Moment hierarchy for the transverse-field Ising ferromagnet on the pendant-spin diamond lattice, J = (−1, −1), h = 2

Spins 1/2 with Pauli matrices X, Y, Z sit on the infinite diamond lattice with one extra site hanging from every site. Its 3D cell has four sites (A1, A2, B1, B2), and A2(1,0,0) is A2 shifted by (1,0,0) cells. Each cell's six bonds form two symmetry classes:
class 1, J₁ = −1: A1–A2, A1–A2(1,0,0), A1–A2(0,1,0), A1–A2(0,0,−1) (making a connected net)
class 2, J₂ = −1: A1–B1, A2–B2 (to the pendant sites, making dimers)
H = Σ J ZᵢZⱼ − h Σ Xᵢ counts each bond once, with h = 2. Bound the ground-state energy per site, e.

Bounds and proved ranges are rounded outwards (lower ends down, upper ends up). Gaps and percentages come from the printed numbers.

Let z₁, z₂ be the means of ⟨ZZ⟩ over each class and x(A), x(B) those of ⟨X⟩ over each letter's sites. Then e = −z₁ − 0.5 z₂ − x(A) − x(B). Squares give a first bound. Products are symmetrized, so that anticommuting strings cancel, and a string outside H is bounded by ±1.
Call A1 site 0 and A2, A2(1,0,0), A2(0,1,0), A2(0,0,−1), B1 sites 1 to 5, with T₁ = Z₀Z₁+Z₀Z₂+Z₀Z₃+Z₀Z₄, T₂ = Z₀Z₅ and T₃ = X₀. For V = −1.41 + 0.25 T₁ + T₃,
  0 ≤ V² = 1.9881 − 0.705 T₁ − 2.82 T₃ + 0.0625 T₁² + 0.5 T₁T₃ + T₃².
On average T₁ = 4z₁, T₃ = x(A), T₁² ≤ 16, T₁T₃ = 0 and T₃² = 1, so −2.82 z₁ − 2.82 x(A) ≥ −3.9881.
Call B1 site 0 and A1 site 1, with T₁ = Z₀Z₁ and T₂ = X₀. For V = −1.12 + 0.5 T₁ + T₂,
  0 ≤ V² = 1.2544 − 1.12 T₁ − 2.24 T₂ + 0.25 T₁² + T₁T₂ + T₂².
On average T₁ = z₂, T₂ = x(B), T₁² = 1, T₁T₂ = 0 and T₂² = 1, so −1.12 z₂ − 2.24 x(B) ≥ −2.5044.
Multiplying by 0.3546 and 25/56 and adding gives e ≥ −2.53222 + R, with the remainder R = −0.00003 z₁ − 0.00003 x(A) (rounded away from zero). Since z₁ ≤ 1 and x(A) ≤ 1, R ≥ −0.00006. So e ≥ −2.5323.

Any state bounds e from above. These repeat a unit along the given cell vectors, perhaps with commuting or disjoint gates on top, so that interval arithmetic can evaluate them on the infinite lattice.
optimized unit | repeated by | e ≤
four unentangled spins | (1,0,0) (0,1,0) (0,0,1) | −2.3426
four spins with 6 commuting gates exp(−iθSᶻSᶻ), one a bond, in local axes | (1,0,0) (0,1,0) (0,0,1) | −2.3534
one 16-site cluster | (1,1,1) (1,−1,1) (1,−1,−1) | −2.3519
one 16-site cluster joined by two 4-site gates | (1,0,2) (1,0,0) (1,−2,0) | −2.3534

The matrix ⟨P†Q⟩ over any list of operators is positive semidefinite in every state. A ground state averaged over symmetries keeps its energy, so entries can be equated under translations and 48 point operations, and many vanish or coincide by spin symmetries and time reversal. Optimizing over the remaining entries, or moments, is a semidefinite program, whose dual certificate is verified in interval arithmetic. Lists are centred on A1 and B1, with 1 included, and reach is the sum of an operator's sites' distances from the centre, in bonds. For example, with A1, A2, B1, A2(1,0,0) as sites 0 to 3, the matrix's real part includes
P \ Q | Z₀ | Z₁ | Z₂ | Z₃ | iY₀
Z₀ | 1 | z₁ | z₂ | z₁ | x(A)
Z₁ | z₁ | 1 | ⟨Z₁Z₂⟩ | ⟨Z₁Z₃⟩ | 0
Z₂ | z₂ | ⟨Z₁Z₂⟩ | 1 | ⟨Z₁Z₂⟩ | 0
Z₃ | z₁ | ⟨Z₁Z₃⟩ | ⟨Z₁Z₂⟩ | 1 | 0
iY₀ | x(A) | 0 | 0 | 0 | 1

rung | operators added (how many at each centre) | moments | e ≥ | relative gap to −2.3534 | uncertified z₁, z₂, x(A), x(B) | seconds
1 | X, Y, Z to reach 1 (18+6); H's own bond strings to reach 1 (5+1) | 17 | −2.4135 | 2.6% | 0.73, 0.41, 0.56, 0.91 | <0.1
2 | X, Y, Z to reach 3 (174+66); H's own bond strings to reach 5 (69+21) | 214 | −2.3791 | 1.1% | 0.76, 0.41, 0.51, 0.91 | 0.3
3 | other Pauli strings on bonds to reach 1 (40+8) | 337 | −2.3604 | 0.30% | 0.76, 0.38, 0.50, 0.92 | 0.5
4 | products of spins two steps apart to reach 2 (234+36) | 990 | −2.3572 | 0.16% | 0.76, 0.38, 0.49, 0.92 | 2
5 | X, Y, Z to reach 4 (372+174); H's own bond strings to reach 7 (153+69); other Pauli strings on bonds to reach 3 (168+40) | 2498 | −2.3557 | 0.098% | 0.76, 0.38, 0.49, 0.92 | 16
Three-spin products live on connected triples.

Starting from rung 4's −2.3572, each group of operators is either dropped or extended by one shell, and the extensions' gains were used to choose rung 5:
operators | e ≥ if dropped | next reach (how many) | moments | e ≥ if extended
X, Y, Z | −2.3594 | 4 (372+174) | 1600 | −2.3562
H's own bond strings | −2.3575 | 7 (153+69) | 1309 | −2.3571
other Pauli strings on bonds | −2.3588 | 3 (168+40) | 1493 | −2.3562
products of spins two steps apart | −2.3604 | not run | – | –
three-spin products | absent | 2 (270+0) | 1617 | −2.3562
Dropping products of spins two steps apart costs most, 0.0032 or 84% of that rung's gap.

Rung 5 raises the −2.5323 worked out above to −2.3557, with a separate certificate that isn't printed. So −2.3557 ≤ e ≤ −2.3534, which is 0.0108 to 0.0131 below the unentangled state's −2.3426. Quantum Monte Carlo on 864 sites at temperature 1/10 gives an uncertified −2.3541 ± 0.0004. Minimizing and maximizing a mean under rung 4 and e ≤ −2.3534 bounds it too.
symmetry-averaged mean | rung 5, uncertified | best trial state | proved range
z₁ | 0.764 | 0.770 | 0.696 to 0.818
z₂ | 0.380 | 0.381 | 0.309 to 0.449
x(A) | 0.486 | 0.478 | not run
x(B) | 0.916 | 0.916 | 0.880 to 0.946
ZZ on A1–B2 (2 steps) | 0.344 | not run | 0.270 to 0.414
ZZ on A1–A1(1,0,0) (2 steps) | 0.753 | not run | 0.677 to 0.812
ZZ on A1–A2(1,1,0) (3 steps) | 0.753 | not run | 0.676 to 0.813
ZZ on A1–B1(1,0,0) (3 steps) | 0.340 | not run | not run
ZZ on A1–B2(1,1,0) (4 steps) | 0.340 | not run | not run

At other values of h, rung 4 and a state with commuting gates, its repeating unit and angles chosen afresh for each row, give these bounds, beside the rung's uncertified means:
h | e ≥ | e ≤ | relative gap | z₁ | z₂ | x(A) | x(B) | ZZ on A1–B2
0.5 | −1.5720 | −1.5719 | 0.0064% | 0.99 | 0.89 | 0.10 | 0.45 | 0.89
1 | −1.7619 | −1.7615 | 0.023% | 0.95 | 0.68 | 0.22 | 0.72 | 0.68
1.5 | −2.0308 | −2.0294 | 0.069% | 0.88 | 0.51 | 0.35 | 0.85 | 0.49
2.5 | −2.7324 | −2.7244 | 0.29% | 0.60 | 0.28 | 0.64 | 0.95 | 0.22
3 | −3.1533 | −3.1398 | 0.43% | 0.39 | 0.21 | 0.80 | 0.98 | 0.12
4 | −4.0975 | −4.0901 | 0.18% | 0.14 | 0.13 | 0.95 | 0.99 | 0.03